Choosing operators to bound an observable: 3 electrons in 3 orbitals of V(OH)(CO)₃⁻ with its V–C8 bond stretched to 2.55 Å

V(OH)(CO)₃⁻, tetrahedral at the metal, with its V–C8 bond stretched from 1.92 to 2.55 Å. Bond lengths in Å: V–C4, V–C6 1.92; C4–O5, C6–O7 1.15. We keep 3 electrons in 3 localized ROHF/6-31G orbitals of the doublet, and freeze the other 72. Filled in the mean field: 1 = π(V–C6). Half filled: 2 = d(V) − p(C4) + p(O5). Empty: 3 = π*(V–C6–O7).

Let a_p and b_p remove an up and a down electron from orbital p, and E_pq = a_p†a_q + b_p†b_q. Then H = Σ h_pq E_pq + ½ Σ (pq|rs) (E_pq E_rs − δ_qr E_ps) is defined by these rounded integrals, with h_pq = h_qp and (pq|rs) = (qp|rs) = (rs|pq). Any others are set to zero. That can drop small repulsion integrals, apart from their mean field, which we add to h. With that and the rounding, this H is only a model of the active space. Energies are in millihartree.
h11 = −786, h22 = −545, h33 = −451, h12 = 37, h13 = −104, h23 = 32
(11|11) = 418, (11|22) = 252, (11|33) = 367, (22|22) = 331, (22|33) = 225, (33|33) = 444
(12|12) = 11, (13|13) = 109, (23|23) = 18
(11|12) = −13, (11|13) = 68, (11|23) = −26, (22|12) = −25, (22|13) = 35, (22|23) = 28, (33|12) = 2, (33|13) = −30, (33|23) = −39
(12|13) = −19, (12|23) = −5, (13|23) = 7

E₀ is the lowest energy of this finite-basis H for 3 electrons with total spin 1/2. ⟨H⟩ is linear in the moments γ_pq = ⟨E_pq⟩ and Γ(pq|rs) = ⟨E_pq E_rs⟩ − δ_qr γ_ps, the spin-free one- and two-electron reduced density matrices (RDMs). As H is real, we can take the state to be real, with γ_pq = γ_qp and Γ(pq|rs) = Γ(rs|pq) = Γ(qp|sr). Minimizing ⟨H⟩ over all values of the moments that meet a chosen set of necessary conditions is a semidefinite program, and gives a lower bound (the variational 2-RDM method, or bootstrap).

Our operators are the excitations E_pq, the triplet excitations M_pq = √6 b_p†a_q, the singlet pairs S_pq = b_q a_p + b_p a_q, the triplet pairs T_pq = √6 a_q a_p, the hole pairs S† and T†, and c_p = √2 a_p and c†. The square roots only clear fractions. Averaging a state over all directions of its spin leaves γ and Γ unchanged, so we always do so, for trial states too. Then γ and Γ determine the averages of our operators' products. Normal ordering gives
⟨M_pq†M_rs⟩ = 3δ_pr γ_qs − Γ(qp|rs) − 2Γ(qs|rp)
⟨S_pq†S_rs⟩ = Γ(pr|qs) + Γ(ps|qr)
⟨T_pq†T_rs⟩ = Γ(pr|qs) − Γ(ps|qr)
For holes, add 2δ_pq w_rs + 2δ_rs w_pq − δ_ps w_rq − δ_rq w_ps to each Γ(pq|rs), where w = δ − γ.

The N-representability conditions that we impose are:
- Sum rules, two for the number of electrons and one for the total spin: Σ γ_pp = 3, Σ_r Γ(pq|rr) = 2γ_pq and Σ Γ(pq|qp) = 0.
- Box bounds: 0 ≤ γ_pp ≤ 2, 0 ≤ Γ(pp|qq) ≤ 4, and any other γ is within ±1 and Γ within ±2.
- ⟨A†A⟩ ≥ 0 for each single operator A above.
- The square O†O has ⟨O†O⟩ ≥ 0 for every real combination O of the operators in a chosen basis, so that their moment matrix ⟨A†B⟩ is positive semidefinite. It has a block for each type of operator, and the constant 1 counts as type E. Complete blocks give the P (S, T), Q (S†, T†) and G (E, M) conditions.

This H is small enough to diagonalize, so we do that first. To make a trial state, we take the main kets of the exact lowest state, and optimize and round their amplitudes. This trial state, which we don't normalize, gives an upper bound. In its kets, pq creates the singlet pair a_p†b_q† + a_q†b_p†, pp creates a_p†b_p†, and a lone p creates a_p†.
ψ = 100|11 2⟩ − 18|33 2⟩ − 7|13 2⟩ − 5|22 3⟩ − 3|23 1⟩ + 2|33 1⟩
Its energy is U ≈ −1227.617, and its correlation energy, counted from its first ket, is 22. The orbitals hold 1.93, 1.00 and 0.07 electrons. By the gap we mean U minus the lower bound, and by a gain or loss a rise or fall of the lower bound. We also solve with complete blocks beforehand, and use that bound and E₀ to judge our progress and decide when to stop.

We want to bound X = γ33 in the lowest state with this number and spin. It is the number of electrons in orbital 3, and is 0.072 in ψ. That lowest state has ⟨H⟩ ≤ U, so we add that to the conditions, and find the least and the greatest X that they allow. We start from 13 operators, add 2 by a greedy search for the energy's bound, and drop 4 that add little to it. That gives this basis:
Block E: all but E22
Block M: M13, M31

We first find the interval that complete blocks allow, so that we can stop if ours gets nearly as narrow. At each step we look for single operators or groups of up to three that would rule out the solution at either end, and shortlist them by cheap estimates that use ψ. We try each candidate by solving for both ends again, and keep the one that narrows the interval most per operator. Those that we show or work through are picked afterwards: the winner, the best for each end and for the energy, and a sample that favours the better ones. We give each with the lowest eigenvalue that its block would have at each end's solution, and with what it would gain for the energy's own lower bound. The ends are rounded outwards, and their rises and falls follow from the rounded ends. Choices are made before rounding, and ties or very near ties are broken arbitrarily. Gains, losses and computed bounds follow from the rounded gaps, so a very small gain or loss shows as zero. Moments, matrix entries, weights and other diagnostics are each rounded from unrounded values, so they can disagree in the last digits, or show as zero when small. Numbers are computed in floating point unless they are called proved. Proved bounds are also rounded outwards, and the proof rounds U up. By the minimizer we mean the optimal moments, taken near their analytic centre if they aren't unique.

Step 1. Now 0.022 ≤ X ≤ 0.290, and the gap is 10.62. We try 12 candidates, and show 8.
The solution with the greatest X has Γ(11|33) = 0.195 (0.01 in ψ), γ13 = −0.003 (−0.09 in ψ; coefficient −208 in ⟨H⟩, counting every term with this moment), Γ(13|13) = −0.51 (−0.35 in ψ; coefficient 109 in ⟨H⟩), γ11 = 1.73, γ33 = 0.289, Γ(11|11) = 1.59, Γ(11|13) = −0.148 and Γ(13|31) = −0.02. For O = M13 − 0.6 M11 − 0.3 M31,
⟨O†O⟩ = [3γ33 − 2Γ(11|33) − Γ(13|31)] + 0.36[3γ11 − 3Γ(11|11)] + 0.09[3γ11 − 2Γ(11|33) − Γ(13|31)] − 1.2[3γ13 − 3Γ(11|13)] + 1.8Γ(13|13) − 1.08Γ(11|13) = 0.50 + 0.15 + 0.43 − 0.52 − 0.92 + 0.16 = −0.20, against 0.15 in ψ.
add | eigenvalue at the least X | at the greatest | rise of the least X | fall of the greatest | gain for the energy
M11 | −0.029 | −0.15 | 0.003 | 0.015 | 2.49
M21 | −0.0065 | −0.011 | 0.001 | 0.001 | 0.28
M32 | −0.0011 | −0.012 | 0.000 | 0.001 | 0.06
M33 | −0.017 | −0.10 | 0.003 | 0.014 | 2.51
S11, S22, S33 | −0.27 | −1.2 | 0.007 | 0.047 | 3.63
S22, S33 | −0.24 | −1.0 | 0.005 | 0.035 | 2.69
S11†, S22†, S33† | −0.15 | −0.87 | 0.004 | 0.027 | 2.44
S22†, S33† | −0.016 | −0.29 | 0.002 | 0.009 | 1.30
We keep S22 and S33.

Step 2. Now 0.027 ≤ X ≤ 0.255, and the gap is 7.93. We try 18 candidates, and show 6.
The solution with the greatest X has Γ(11|11) = 1.67 (1.92 in ψ), Γ(11|13) = −0.189 (−0.11 in ψ; coefficient 136 in ⟨H⟩), γ33 = 0.25 (0.07 in ψ), γ11 = 1.747, γ13 = −0.023, Γ(11|33) = 0.07 and Γ(13|31) = 0.07. For O = S13† + 0.7 S11†,
⟨O†O⟩ = [2 − γ11 − γ33 + Γ(11|33) + Γ(13|31)] + 0.49[4 − 4γ11 + 2Γ(11|11)] + 1.4[2Γ(11|13) − 2γ13] = 0.143 + 0.172 − 0.465 = −0.150, against 0.026 in ψ.
add | at the least | at the greatest | rise | fall | energy
M11, M12, M21 | −0.077 | −0.44 | 0.007 | 0.041 | 3.58
M33 | −0.021 | −0.30 | 0.004 | 0.029 | 2.78
S11 | −0.053 | −0.26 | 0.002 | 0.012 | 0.94
S13 | −0.014 | −0.11 | 0.002 | 0.022 | 2.32
S11†, S13† | −0.0063 | −0.11 | 0.001 | 0.027 | 1.32
S11†, S13†, S22† | −0.25 | −0.48 | 0.004 | 0.041 | 2.17
We keep M33, which flips the spin in π*(V–C6–O7).

Step 3. Now 0.031 ≤ X ≤ 0.226, and the gap is 5.15. We try 16 candidates, and show 5.
The solution with the least X has Γ(12|12) = −0.13 (0.00 in ψ; coefficient 11 in ⟨H⟩) and Γ(11|22) = 1.96 (1.93 in ψ). For A = M12, B = M13 and C = M21,
⟨A†A⟩ = 3γ22 − 2Γ(11|22) − Γ(12|21) = 0.055
⟨A†B⟩ = 3γ23 − 2Γ(11|23) − Γ(12|31) = 0.022, ⟨B†B⟩ = 3γ33 − 2Γ(11|33) − Γ(13|31) = 0.09
⟨A†C⟩ = −3Γ(12|12) = 0.396, ⟨B†C⟩ = −3Γ(12|13) = −0.17, ⟨C†C⟩ = 3γ11 − 2Γ(11|22) − Γ(12|21) = 2.95
So O = A − 0.5B − 0.2C has ⟨O†O⟩ = −0.019, against 0.27 in ψ.
add | at the least | at the greatest | rise | fall | energy
M12 | −0.023 | −0.026 | 0.000 | 0.001 | 0.00
M12, M21 | −0.069 | −0.17 | 0.002 | 0.004 | 0.20
M21 | −0.0090 | −0.0068 | 0.002 | 0.001 | 0.18
S11 | −0.061 | −0.37 | 0.003 | 0.036 | 1.68
S11†, S13†, S22† | −0.23 | −0.67 | 0.003 | 0.032 | 1.18
We keep S11, which takes a singlet pair from π(V–C6).

Step 4. Now 0.034 ≤ X ≤ 0.190, and the gap is 3.47. We try 16 candidates, and show 6.
The solution with the greatest X has Γ(12|32) = −0.051 (0.00 in ψ; coefficient −10 in ⟨H⟩), Γ(13|33) = 0.08 (0.02 in ψ; coefficient −60 in ⟨H⟩), Γ(23|23) = 0.028 (0.000 in ψ; coefficient 18 in ⟨H⟩), Γ(11|33) = 0.08, Γ(13|31) = −0.02, Γ(22|22) = 0.01 and Γ(33|33) = 0.11. For O = S13 + 0.9 S22 − 0.6 S33,
⟨O†O⟩ = [Γ(11|33) + Γ(13|31)] + 1.62Γ(22|22) + 0.72Γ(33|33) + 3.6Γ(12|32) − 2.4Γ(13|33) − 2.16Γ(23|23) = 0.06 + 0.02 + 0.08 − 0.18 − 0.19 − 0.06 = −0.27, against 0.023 in ψ.
add | at the least | at the greatest | rise | fall | energy
M11, M12, M21 | −0.085 | −0.20 | 0.006 | 0.045 | 1.56
M12 | −0.044 | −0.018 | 0.003 | 0.002 | 0.62
S12 | −0.0027 | −0.014 | 0.000 | 0.001 | 0.05
S13 | −0.023 | −0.13 | 0.001 | 0.025 | 0.43
S11†, S13† | 0.0049 | −0.048 | 0.000 | 0.009 | 0.00
S11†, S13†, S22† | −0.14 | −0.19 | 0.002 | 0.019 | 0.43
We keep S13, which takes a singlet pair from π(V–C6) and π*(V–C6–O7).

Step 5. Now 0.0355 ≤ X ≤ 0.1649, and the gap is 3.04. We try 15 candidates, and show 8.
The solution with the greatest X has Γ(33|33) = 0.13 (0.06 in ψ) and Γ(23|33) = 0.13 (−0.01 in ψ; coefficient −78 in ⟨H⟩). For A = M33, B = M13 and C = M32,
⟨A†A⟩ = 3γ33 − 3Γ(33|33) = 0.118
⟨A†B⟩ = −3Γ(13|33) = −0.142, ⟨B†B⟩ = 3γ33 − 2Γ(11|33) − Γ(13|31) = 0.36
⟨A†C⟩ = 3γ23 − 3Γ(23|33) = −0.467, ⟨B†C⟩ = −3Γ(13|23) = −0.01, ⟨C†C⟩ = 3γ22 − 2Γ(22|33) − Γ(23|32) = 2.69
So O = A + 0.4B + 0.2C has ⟨O†O⟩ = −0.019, against 0.14 in ψ.
add | at the least | at the greatest | rise | fall | energy
M11 | −0.000002 | −0.0069 | 0.0000 | 0.0020 | 0.04
M12 | −0.031 | −0.13 | 0.0023 | 0.0128 | 0.61
M12, M21 | −0.059 | −0.17 | 0.0045 | 0.0155 | 0.84
M32 | −0.00091 | −0.029 | 0.0002 | 0.0022 | 0.00
S23 | −0.034 | −0.24 | 0.0028 | 0.0344 | 0.98
S11†, S23†, S33† | −0.016 | −0.093 | 0.0011 | 0.0044 | 0.11
S11†, S33† | 0.0006 | −0.039 | 0.0000 | 0.0007 | 0.00
S12†, S13† | −0.0073 | −0.058 | 0.0001 | 0.0036 | 0.05
We keep S23.

Step 6. Now 0.0383 ≤ X ≤ 0.1305, and the gap is 2.057. We try 14 candidates, and show 6.
The solution with the greatest X has Γ(13|13) = −0.46 (−0.35 in ψ; coefficient 109 in ⟨H⟩). For A = M13, B = M31 and C = M21,
⟨A†A⟩ = 3γ33 − 2Γ(11|33) − Γ(13|31) = 0.343
⟨A†B⟩ = −3Γ(13|13) = 1.376, ⟨B†B⟩ = 3γ11 − 2Γ(11|33) − Γ(13|31) = 5.55
⟨A†C⟩ = −3Γ(12|13) = −0.29, ⟨B†C⟩ = −2Γ(11|23) − Γ(12|31) = −0.03, ⟨C†C⟩ = 3γ11 − 2Γ(11|22) − Γ(12|21) = 2.78
So O = A − 0.25B + 0.1C has ⟨O†O⟩ = −0.027, against 0.039 in ψ.
add | at the least | at the greatest | rise | fall | energy
M11 | −0.000012 | −0.0029 | 0.0000 | 0.0006 | 0.010
M12, M21 | −0.028 | −0.039 | 0.0043 | 0.0078 | 0.529
M21 | −0.012 | −0.025 | 0.0036 | 0.0071 | 0.467
M21, M22 | −0.019 | −0.052 | 0.0057 | 0.0123 | 0.756
M23 | −0.013 | −0.042 | 0.0021 | 0.0058 | 0.357
T12, T13, T23 | −0.012 | −0.028 | 0.0025 | 0.0039 | 0.332
We keep M21.

Step 7. Now 0.0419 ≤ X ≤ 0.1234, and the gap is 1.590. We try 12 candidates, and show 6.
The solution with the greatest X has Γ(13|13) = −0.45 (−0.35 in ψ; coefficient 109 in ⟨H⟩) and Γ(12|23) = 0.24 (0.09 in ψ; coefficient −10 in ⟨H⟩). For A = M13, B = M31 and C = M22,
⟨A†A⟩ = 3γ33 − 2Γ(11|33) − Γ(13|31) = 0.335
⟨A†B⟩ = −3Γ(13|13) = 1.345, ⟨B†B⟩ = 3γ11 − 2Γ(11|33) − Γ(13|31) = 5.58
⟨A†C⟩ = −2Γ(12|23) − Γ(13|22) = −0.361, ⟨B†C⟩ = −2Γ(12|23) − Γ(13|22) = −0.36, ⟨C†C⟩ = 3γ22 − 3Γ(22|22) = 2.98
So O = A − 0.23B + 0.1C has ⟨O†O⟩ = −0.014, against 0.040 in ψ.
add | at the least | at the greatest | rise | fall | energy
M11, M12, M22 | −0.024 | −0.037 | 0.0030 | 0.0068 | 0.350
M22 | −0.0075 | −0.024 | 0.0021 | 0.0052 | 0.289
M32 | −0.0041 | −0.0042 | 0.0010 | 0.0011 | 0.100
S12 | −0.0054 | −0.010 | 0.0014 | 0.0018 | 0.139
T12, T13, T23 | −0.0081 | −0.011 | 0.0017 | 0.0016 | 0.159
T13, T23 | −0.0030 | −0.0063 | 0.0008 | 0.0011 | 0.088
We keep M22.

Step 8. Now 0.0440 ≤ X ≤ 0.1182, and the gap is 1.301. We try 10 candidates, and show 8.
The solution with the least X has Γ(12|12) = −0.12 (0.00 in ψ; coefficient 11 in ⟨H⟩). For A = S11†, B = S22† and C = S33†,
⟨A†A⟩ = 4 − 4γ11 + 2Γ(11|11) = 0.09
⟨A†B⟩ = 2Γ(12|12) = −0.23, ⟨B†B⟩ = 4 − 4γ22 + 2Γ(22|22) = 0
⟨A†C⟩ = 2Γ(13|13) = −0.55, ⟨B†C⟩ = 2Γ(23|23) = 0.03, ⟨C†C⟩ = 4 − 4γ33 + 2Γ(33|33) = 3.90
So O = A + B + 0.1C has ⟨O†O⟩ = −0.44, against 0.036 in ψ.
add | at the least | at the greatest | rise | fall | energy
M11 | −0.00057 | −0.022 | 0.0001 | 0.0006 | 0.013
M11, M12 | −0.016 | −0.051 | 0.0009 | 0.0016 | 0.061
M23 | −0.0029 | −0.017 | 0.0002 | 0.0008 | 0.028
M32 | −0.0078 | −0.020 | 0.0032 | 0.0058 | 0.298
S12 | −0.0076 | −0.019 | 0.0029 | 0.0062 | 0.279
S11†, S22† | −0.19 | −0.090 | 0.0044 | 0.0022 | 0.237
S11†, S22†, S33† | −0.22 | −0.15 | 0.0051 | 0.0040 | 0.314
S13†, S22† | −0.0063 | −0.0029 | 0.0006 | 0.0000 | 0.023
We keep S12.

Step 9. Now 0.0469 ≤ X ≤ 0.1120, and the gap is 1.022. We try 8 candidates, and show 5.
The solution with the greatest X has γ22 = 1.011 (1.002 in ψ) and Γ(12|32) = 0.009 (0.001 in ψ; coefficient −10 in ⟨H⟩). For A = S22† and B = S13†,
⟨A†A⟩ = 4 − 4γ22 + 2Γ(22|22) = 0.000
⟨A†B⟩ = 2Γ(12|32) = 0.017, ⟨B†B⟩ = 2 − γ11 − γ33 + Γ(11|33) + Γ(13|31) = 0.031
So O = A − 0.4B has ⟨O†O⟩ = −0.0086, against 0.0022 in ψ.
add | at the least | at the greatest | rise | fall | energy
M12 | −0.0028 | −0.00076 | 0.0004 | 0.0002 | 0.016
M32 | −0.0019 | −0.0027 | 0.0012 | 0.0014 | 0.092
S11†, S22† | −0.15 | −0.10 | 0.0051 | 0.0041 | 0.297
S13†, S22† | −0.0037 | −0.0077 | 0.0009 | 0.0006 | 0.068
T12, T13, T23 | −0.0027 | −0.0064 | 0.0009 | 0.0008 | 0.058
We keep S11† and S22†.

Step 10. Now 0.0520 ≤ X ≤ 0.1079, and the gap is 0.725. We try 14 candidates, and show 9.
The solution with the least X has Γ(12|21) = −1.00 (−0.96 in ψ; coefficient 11 in ⟨H⟩) and γ11 = 1.942 (1.926 in ψ). For A = S12†, B = S13† and C = S11†,
⟨A†A⟩ = 2 − γ11 − γ22 + Γ(11|22) + Γ(12|21) = 0.002
⟨A†B⟩ = −γ23 + Γ(11|23) + Γ(12|31) = 0.008, ⟨B†B⟩ = 2 − γ11 − γ33 + Γ(11|33) + Γ(13|31) = 0.011
⟨A†C⟩ = −2γ12 + 2Γ(11|12) = 0.022, ⟨B†C⟩ = −2γ13 + 2Γ(11|13) = −0.024, ⟨C†C⟩ = 4 − 4γ11 + 2Γ(11|11) = 0.10
So O = A − 0.7B − 0.4C has ⟨O†O⟩ = −0.019, against 0.026 in ψ.
add | at the least | at the greatest | rise | fall | energy
M11 | −0.000040 | −0.0038 | 0.0001 | 0.0001 | 0.000
M11, M12, M23 | −0.0023 | −0.010 | 0.0004 | 0.0020 | 0.047
M12 | −0.00023 | −0.000083 | 0.0001 | 0.0001 | 0.004
M32 | −0.0020 | −0.0019 | 0.0015 | 0.0012 | 0.075
S12† | −0.0033 | −0.0064 | 0.0002 | 0.0007 | 0.018
S12†, S13† | −0.012 | −0.020 | 0.0026 | 0.0064 | 0.204
S13† | −0.000012 | −0.0025 | 0.0000 | 0.0002 | 0.001
S33† | −0.010 | −0.027 | 0.0005 | 0.0018 | 0.050
T13, T23 | −0.0031 | −0.0045 | 0.0008 | 0.0009 | 0.046
We keep S12† and S13†.

Step 11. Now 0.0546 ≤ X ≤ 0.1015, and the gap is 0.521. We try 10 candidates, and show 7.
The solution with the greatest X has Γ(11|11) = 1.88 (1.92 in ψ) and Γ(13|13) = −0.41 (−0.35 in ψ; coefficient 109 in ⟨H⟩). For A = S11†, B = S33† and C = S23†,
⟨A†A⟩ = 4 − 4γ11 + 2Γ(11|11) = 0.1877
⟨A†B⟩ = 2Γ(13|13) = −0.814, ⟨B†B⟩ = 4 − 4γ33 + 2Γ(33|33) = 3.78
⟨A†C⟩ = 2Γ(12|13) = 0.125, ⟨B†C⟩ = −2γ23 + 2Γ(23|33) = 0.004, ⟨C†C⟩ = 2 − γ22 − γ33 + Γ(22|33) + Γ(23|32) = 0.95
So O = A + 0.22B − 0.13C has ⟨O†O⟩ = −0.0042, against 0.0070 in ψ.
add | at the least | at the greatest | rise | fall | energy
M12 | −0.00066 | −0.00095 | 0.0003 | 0.0005 | 0.019
M23 | −0.0024 | −0.0026 | 0.0009 | 0.0003 | 0.029
M32 | −0.0019 | −0.0022 | 0.0019 | 0.0017 | 0.082
S23† | −0.0012 | −0.0016 | 0.0007 | 0.0012 | 0.040
S23†, S33† | −0.0040 | −0.0042 | 0.0018 | 0.0030 | 0.098
S33† | −0.0026 | −0.0022 | 0.0004 | 0.0004 | 0.018
T13, T23 | −0.0016 | −0.0022 | 0.0004 | 0.0002 | 0.015
We keep M32.

Step 12. Now 0.0565 ≤ X ≤ 0.0998, and the gap is 0.439. We try 9 candidates, and show 8.
The solution with the greatest X has Γ(11|11) = 1.88 (1.92 in ψ) and Γ(13|13) = −0.40 (−0.35 in ψ; coefficient 109 in ⟨H⟩). For A = S11†, B = S33† and C = S23†,
⟨A†A⟩ = 4 − 4γ11 + 2Γ(11|11) = 0.1813
⟨A†B⟩ = 2Γ(13|13) = −0.806, ⟨B†B⟩ = 4 − 4γ33 + 2Γ(33|33) = 3.78
⟨A†C⟩ = 2Γ(12|13) = 0.118, ⟨B†C⟩ = −2γ23 + 2Γ(23|33) = 0.02, ⟨C†C⟩ = 2 − γ22 − γ33 + Γ(22|33) + Γ(23|32) = 0.96
So O = A + 0.2B − 0.13C has ⟨O†O⟩ = −0.0054, against 0.0024 in ψ.
add | at the least | at the greatest | rise | fall | energy
M11 | −0.00047 | −0.00024 | 0.0001 | 0.0001 | 0.004
M11, M12 | −0.00083 | −0.00070 | 0.0004 | 0.0004 | 0.016
M11, M12, M23 | −0.0011 | −0.00071 | 0.0005 | 0.0005 | 0.019
M23 | −0.00059 | −0.00051 | 0.0002 | 0.0001 | 0.004
S23† | −0.0012 | −0.0020 | 0.0009 | 0.0016 | 0.049
S23†, S33† | −0.0053 | −0.0061 | 0.0024 | 0.0040 | 0.117
S33† | −0.0026 | −0.0035 | 0.0004 | 0.0006 | 0.020
T12, T13, T23 | −0.00038 | 0.0003 | 0.0000 | 0.0000 | 0.000
We keep S23† and S33†.

Step 13. Now 0.0589 ≤ X ≤ 0.0958, and the gap is 0.322. We try 8 candidates.
The solution with the least X has Γ(11|33) = 0.004 (0.008 in ψ). For A = T13 and B = T23,
⟨A†A⟩ = Γ(11|33) − Γ(13|31) = 0
⟨A†B⟩ = Γ(12|33) − Γ(13|32) = −0.0087, ⟨B†B⟩ = Γ(22|33) − Γ(23|32) = 0.08
So O = A + 0.1B has ⟨O†O⟩ = −0.00094, against 0.0020 in ψ.
add | at the least | at the greatest | rise | fall | energy
M11 | −0.00017 | −0.00041 | 0.0000 | 0.0001 | 0.002
M11, M12 | −0.0014 | −0.0020 | 0.0005 | 0.0009 | 0.024
M11, M12, M23 | −0.0016 | −0.0021 | 0.0008 | 0.0011 | 0.033
M12 | −0.00047 | −0.00064 | 0.0003 | 0.0005 | 0.016
M23 | −0.00017 | −0.00011 | 0.0001 | 0.0000 | 0.004
T12, T13 | −0.00013 | −0.000073 | 0.0000 | 0.0000 | 0.001
T12, T13, T23 | −0.0013 | −0.0017 | 0.0006 | 0.0005 | 0.023
T13, T23 | −0.00090 | −0.0012 | 0.0004 | 0.0003 | 0.014
We keep M12.

We have added 17 operators. We stop here, because little is left to gain in this way. A greedy search for the energy's bound, in which we allow larger groups, would have added M11, M12, M21, M22, M32, M33, S11, S12, S13, S22, S23, S33, S11†, S12†, S13†, S22† and S33† instead.
basis | least X | greatest X | energy's gap
chosen for X | 0.059 | 0.096 | 0.306
chosen for the energy | 0.057 | 0.099 | 0.398
complete | 0.060 | 0.095 | 0.273

For a proof, we bound H + fX from below with our basis, where 1/|f| is about the multiplier of the energy condition at each end. The certificates, rounded to rational numbers and verified in exact arithmetic, prove that in every state with this number and spin:
⟨H⟩ + 39X ≥ −1225.31, so ⟨H⟩ ≤ −1227.61 gives X ≥ 0.058.
⟨H⟩ − 31X ≥ −1230.58, so ⟨H⟩ ≤ −1227.61 gives X ≤ 0.096.
So we have proved 0.058 ≤ X ≤ 0.096 in the lowest state of this H with this number and spin. The exact state from our earlier diagonalization has X ≈ 0.075.